A moment bootstrap for the spinless model with two repulsions on the square lattice with diagonal bonds at n = 1/2

Spinless fermions move on an infinite two-dimensional lattice. The bond vectors, in the lattice basis, are of three types:
  α (sides): (1,0), (0,1), with t = 1, V = 3
  β (diagonals): (1,1), (1,−1), with t = −0.3, V = 0.9
  γ (farther pairs): (2,0), (0,2), with t = 0, V = 1.5
Each site has twelve bonds.

  H = Σ_bonds [−t T_ij + V q_i q_j],

with T_ij = c†_i c_j + h.c. and q_i = n_i − ½. There are n = 1/2 fermions per site, and e is the ground-state energy per site. Which families of operators raise the lower bound on e most?

Bounds on e are rounded outwards (lower ones down, upper ones up), and a tiny safety margin can shift even round values. Gaps and percentages come from the rounded bounds.

For any operators O_a, the matrix ⟨O_a† O_b⟩ is positive semidefinite. The expectation values (moments) of a ground state averaged over the symmetries of H obey this. So the least energy of all symmetric moments that do, and that have the given density, is a lower bound, which a sum of squares certifies. Sites are named by position, so 10 is the site at (1,0). The equation of motion
  [c(22), H] = 0.3 [c(11) + c(13) + c(31) + c(33)] − [c(12) + c(21) + c(23) + c(32)] + 1.5 [q(02) + q(20) + q(24) + q(42)] c(22) + 0.9 [q(11) + q(13) + q(31) + q(33)] c(22) + 3 [q(12) + q(21) + q(23) + q(32)] c(22)
suggests which O to try.

Positive density matrices on single bonds, kept throughout, give e ≥ −5.3001. At that optimum the amplitudes g = ⟨c†_i c_j⟩ around a site have Σg² = 8 × 0.500² + 4 × 0.000² ≈ 2.000, above Pauli's limit ⟨n⟩(1 − ⟨n⟩) = 0.500 × 0.500 ≈ 0.250. Operators are taken from windows: those of radius 0 and 1, counted in bonds, around the sites 00 01 02 10 11 12 20 21 hold 8 and 34 sites. Taking as O every c_i and c†_i in the largest window gives −3.5592.

Upper bounds come from trial states. Uncorrelated sites, filled at random, have energy 0. A Hartree–Fock state in a tripled cell (densities that differ by up to 0.55 on equivalent sites) gives e ≤ −1.1289. Separate strips holding 13/18 of the bonds, in matrix-product states of bond dimension 20, give e ≤ −1.0962. A gap is the distance from a lower bound to −1.1289, relative to the energy 1.1289 gained over the uncorrelated sites.

Each round now tries every remaining family and keeps the best. One-site operators fill the window of radius 1, and the others that of radius 0, which has 21 bonds. Here a pair i, j is a bond; a triple i, j, k is any three connected sites; l is two bonds from i. Adjoints are included. The 6-site ρ is the density matrix of the sites 00 01 02 10 11 12. Trials above a size limit were skipped. Each entry is the rise of the rounded lower bound, in percent of the distance 2.4303 from −3.5592 to the upper bound, and 0 stands for anything under 0.05.
family | new moments at first | round 1 | round 2 | round 3
{n_i, c†_i c_j} | 102 | 84.2 | 1.5 | not tried
c_i c_j | 29 | 35.3 | 0 | 0
q_i c_j | 151 | 84.5 | kept | kept
q_i q_j | 20 | 80.2 | 0.2 | 0
c†_i c_j c_k | 765 | 0 | 3.0 | kept
q_i q_j c_k | 832 | 84.3 | 2.9 | not tried
c_i c_j c_k | 320 | 74.1 | 0.6 | not tried
c†_i c_l | 15 | 0 | 0 | 0
q_i c_l | 78 | 38.5 | 1.1 | not tried
6-site ρ | 133 | 79.3 | 1.1 | 0.3
Once q_i c_j is in, the gain from c†_i c_j c_k grows from 0% to 3.0%. Most of what {n_i, c†_i c_j} offered in round 1 is also supplied by q_i c_j. Most of what q_i q_j c_k offered in round 1 is also supplied by q_i c_j.

In the ladder each row adds to those above it. The last columns are some uncertified means at one optimum. Sums and limits use their unrounded values.
added | moments | largest matrix | seconds for this solve alone | lower bound | gap | T_ij on α | q_i q_j on α | T_ij on β | q_i q_j on β | q_i q_j on γ | Σg² | Pauli's limit
bonds only | 7 | 2 | <0.1 | −5.3001 | 369% | 1.000 | −0.250 | −1.000 | −0.250 | −0.250 | 2.000 | 0.250
c_i | 25 | 34 | <0.1 | −3.5592 | 215% | 0.410 | −0.250 | −0.065 | −0.250 | −0.250 | 0.192 | 0.250
q_i c_j | 176 | 76 | 0.2 | −1.5062 | 33% | 0.353 | −0.084 | −0.048 | 0.010 | −0.095 | 0.132 | 0.250
c†_i c_j c_k | 893 | 217 | 6 | −1.4341 | 27% | 0.336 | −0.076 | −0.055 | 0.012 | −0.097 | 0.124 | 0.250
6-site ρ | 940 | 217 | 7 | −1.4267 | 26% | 0.351 | −0.072 | −0.058 | 0.007 | −0.090 | 0.136 | 0.250

From the bound −1.4267 after round 3, leaving out q_i c_j costs 0.1133; c_i costs 0.0870; c†_i c_j c_k costs 0.0517; 6-site ρ costs 0.0074.

The gap 0.2978 of the best bound splits among the terms of H by the difference of their uncertified means:
term | coefficient per site | mean in the bound | in the best trial state | part of the gap
T_ij on α bonds | −2 | 0.351 | 0.319 | 0.064
q_i q_j on α bonds | 6 | −0.072 | −0.060 | 0.072
T_ij on β bonds | 0.6 | −0.058 | −0.071 | −0.008
q_i q_j on β bonds | 1.8 | 0.007 | 0.010 | 0.005
q_i q_j on γ bonds | 3 | −0.090 | −0.035 | 0.165

Result: −1.4267 ≤ e ≤ −1.1289, a gap of 26%.